Spin conditions in density-matrix bounds: the 1-cyanoallyl radical (C₄H₄N) with C4–N at 1.7 Å, (7e, 7o)

The model geometry is planar Cs, with these bond lengths in Å: C1–C2 1.36; C2–C3 1.40; C3–C4 1.38; C4–N 1.16; C1–H1 1.08; C1–H2 1.07; C2–H3 1.08; C3–H4 1.08. Angles: C3–C4–N 180°, C3–C2–C1 123°, C4–C3–C2 123°, H3–C2–C1 119°, H1–C1–C2 121°, H2–C1–C2 122°, H4–C3–C2 120°. Dihedrals: C4–C3–C2–C1 180°, C3–C2–C1–H1 0°. From there C4–N is set to 1.7 Å, the pieces moving rigidly. H is the Coulomb Hamiltonian of 7 electrons in the 7 natural orbitals of a ²A″ CASSCF/6-31G solution, with 14 inner orbitals (13 a′, 1 a″) kept full. This finite model is defined by its integrals in double precision, and its lower bounds say nothing about the continuum.

Orbitals (Cs labels; main atomic weights):
1 (a′): σ(C4–N); N 2p 49%, C4 2p 26%
2 (a″): π(C3–C4, C4–N); C4 2p 50%, C3 2p 34%
3 (a′): in-plane π(C4–N); N 2p 60%, C4 2p 39%
4 (a″): π on N; N 2p 82%, C3 2p 14%
5 (a′): in-plane π*(C4–N); C4 2p 57%, N 2p 40%
6 (a″): π*(C3–C4, C4–N); C4 2p 50%, C3 2p 35%
7 (a′): σ*(C4–N); N 2p 49%, C4 2s 25%

The determinant Φ with occupations |2221000⟩ and unpaired spins up lies at −207.8733 hartree. E is H's lowest doublet eigenvalue, in millihartree (mEh) from there, and −E will be called the correlation energy. How much does each way of imposing the spin tighten the lower bound, and can the bounds order the doublet and the quartet of this H?

Energy bounds are rounded outwards (lower ones down, upper ones up). The gaps and percentages that follow come from the printed numbers.

⟨H⟩ is linear in the one- and two-electron density matrices (the moments), so its minimum under conditions that every state obeys is a lower bound, here certified in interval arithmetic. The minimizing moments are called the optimum. With annihilators a, occupations n = a†a and their total N, ⟨B†B⟩ ≥ 0 for any linear combination B of monomials aa (D), a†a† (Q) or a†a (G). For aaa (T1) or a†aa (T2), the three-electron terms cancel in ⟨B†B + BB†⟩ ≥ 0. T2′ is ⟨B†B + CC†⟩ ≥ 0, where C is of type a†aa and B adds single annihilators to it.

Full CI (392 ²A″ functions) gives a state Ψ with the leading weights |2221000⟩ 0.724, |2201200⟩ 0.068, |2211100⟩ 0.043, |2121010⟩ 0.031, |1211101⟩ 0.027, |2021020⟩ 0.026 and occupations 1.901, 1.856, 1.731, 1.003, 0.269, 0.141, 0.099. Ψ proves E ≤ −203.80 and is numerically exact, so a lower bound's gap to that is its own slack. The lowest quartet (⁴A″, led by |2211100⟩ 0.806, |2011120⟩ 0.032) is at most −123.84 and the lowest sextet (⁶A″, led by |2111110⟩ 0.865, |1211101⟩ 0.041) is at most 27.4.

With only ⟨X(N − 7)⟩ = 0, for X = 1 or a†a, every spin is admitted. ⟨X(S_z − 1/2)⟩ = 0 admits every S ≥ 1/2. ⟨S²⟩ = 3/4 can also be put on spin-averaged moments. One can also fix ⟨S²⟩ together with any S_z of the doublet. In the top component, S_z = 1/2, which is Ψ's and has 4 ↑ and 3 ↓ electrons, ⟨S₋S₊⟩ = 3/4 − 1/2×3/2 = 0, so ⟨XS₊⟩ = 0 as well.

Lower bounds on E, with gaps over the correlation energy (– was not run):
imposed | moments | DQG | DQG+T1 | DQG+T1+T2′ | seconds | ⟨S²⟩ at DQG
no spin | 353 | −235.0 (15%) | −220.00 (7.9%) | −208.50 (2.3%) | 0.08/0.2/1.2 | 0.62
S², averaged | 353 | −234.5 (15%) | −218.20 (7.1%) | −208.47 (2.3%) | 0.07/0.2/1.1 | 0.75
S_z = 1/2 alone | 903 | −225.3 (11%) | −213.98 (5.0%) | – | 0.4/0.8 | 0.79
S², S_z = 1/2, S₊ | 903 | −224.6 (10%) | −213.72 (4.9%) | −206.22 (1.2%) | 0.4/0.8/6.1 | 0.75

The top component closes 32% of the averaged DQG gap.

With S_z = 1/2 alone, the DQG optimum breaks ⟨XS₊⟩ = 0 for X = a†₄↓a₄↑.
term of XS₊ | Ψ | that optimum
a†₁↑a†₄↓a₄↑a₁↓ | −0.005 | −0.003
a†₂↑a†₄↓a₄↑a₂↓ | −0.013 | −0.010
a†₃↑a†₄↓a₄↑a₃↓ | −0.013 | −0.012
n₄↓ − n₄↑n₄↓ | 0.062 | 0.093
a†₄↓a†₅↑a₅↓a₄↑ | −0.017 | −0.017
a†₄↓a†₆↑a₆↓a₄↑ | −0.013 | −0.011
a†₄↓a†₇↑a₇↓a₄↑ | −0.002 | 0.002
sum | −0.001 (0 before rounding) | 0.042

Even in the top component, the DQG optimum violates T1, for example on orbitals 1 [σ(C4–N)], 4 [π on N] and 7 [σ*(C4–N)]. Take B₁ = a₇↓a₇↑a₄↑ and B₂ = a₇↑a₄↓a₁↑ (braces are anticommutators).
rounded mean of | Ψ | DQG
{B₁†, B₁} = n₄↑n₇↑n₇↓ + (1−n₄↑)(1−n₇↑)(1−n₇↓) = 1 − n₄↑ − n₇↑ − n₇↓ + n₄↑n₇↑ + n₄↑n₇↓ + n₇↑n₇↓ | 0.080 | 0.082
{B₂†, B₂} = n₁↑n₄↓n₇↑ + (1−n₁↑)(1−n₄↓)(1−n₇↑) | 0.014 | 0.001
{B₁†, B₂} = −[n₇↑ + (1−n₇↑)]a†₄↑a†₇↓a₄↓a₁↑ = −a†₄↑a†₇↓a₄↓a₁↑ | 0.029 | 0.033
In the last column the cross term's size exceeds the Cauchy–Schwarz limit √(0.082×0.001) = 0.009. For B = B₁ − 2B₂, ⟨B†B + BB†⟩ = 0.082 + 4×0.001 − 4×0.033 = −0.046, against 0.020 in Ψ. Alone, this 2×2 block gains next to nothing.

There too, the DQG optimum violates T2, for example on orbitals 1 [σ(C4–N)], 4 [π on N] and 7 [σ*(C4–N)]. Take B₁ = a†₄↑a₁↓a₁↑ and B₂ = a†₄↓a₇↓a₁↓.
rounded mean of | Ψ | DQG
{B₁†, B₁} = n₁↑n₁↓(1−n₄↑) + (1−n₁↑)(1−n₁↓)n₄↑ = n₄↑ + n₁↑n₁↓ − n₁↑n₄↑ − n₁↓n₄↑ | 0.080 | 0.081
{B₂†, B₂} = n₁↓(1−n₄↓)n₇↓ + (1−n₁↓)n₄↓(1−n₇↓) | 0.014 | −0.001
{B₁†, B₂} = −[n₁↓ + (1−n₁↓)]a†₁↑a†₄↓a₇↓a₄↑ = −a†₁↑a†₄↓a₇↓a₄↑ | 0.029 | 0.033
The last column's −0.001 for B₂ is already impossible, and the cross term makes it worse. For B = B₁ − 2B₂, ⟨B†B + BB†⟩ = 0.081 − 4×0.001 − 4×0.033 = −0.055, against 0.020 in Ψ. Alone, this 2×2 block gives E ≥ −224.4, closing 1.0% of the gap.

With averaged moments, the DQG optimum violates T1, for example on orbitals 2 [π(C3–C4, C4–N)], 4 [π on N] and 6 [π*(C3–C4, C4–N)]. For B = a₆↑a₄↑a₂↑, {B†, B} = n₂↑n₄↑n₆↑ + (1−n₂↑)(1−n₄↑)(1−n₆↑) = 1 − n₂↑ − n₄↑ − n₆↑ + n₂↑n₄↑ + n₂↑n₆↑ + n₄↑n₆↑ has the mean 0.006 in the averaged Ψ, but −0.010 in that optimum.

The quartet is bounded with averaged moments and ⟨S²⟩ = 15/4. With the top component's bounds and the two trial energies, that encloses its height above the doublet.
conditions | quartet ≥ | at least | at most
DQG | −172.6 | −172.6 − (−203.80) = 31.20 | −123.84 − (−224.6) = 100.76
DQG+T1 | −140.24 | −140.24 − (−203.80) = 63.56 | −123.84 − (−213.72) = 89.88
DQG+T1+T2′ | −136.26 | −136.26 − (−203.80) = 67.54 | −123.84 − (−206.22) = 82.38
DQG proves that the doublet is the lower of the two in these orbitals, and the last rung pins the splitting to a width of 14.84, or 19% of the trial energies' difference.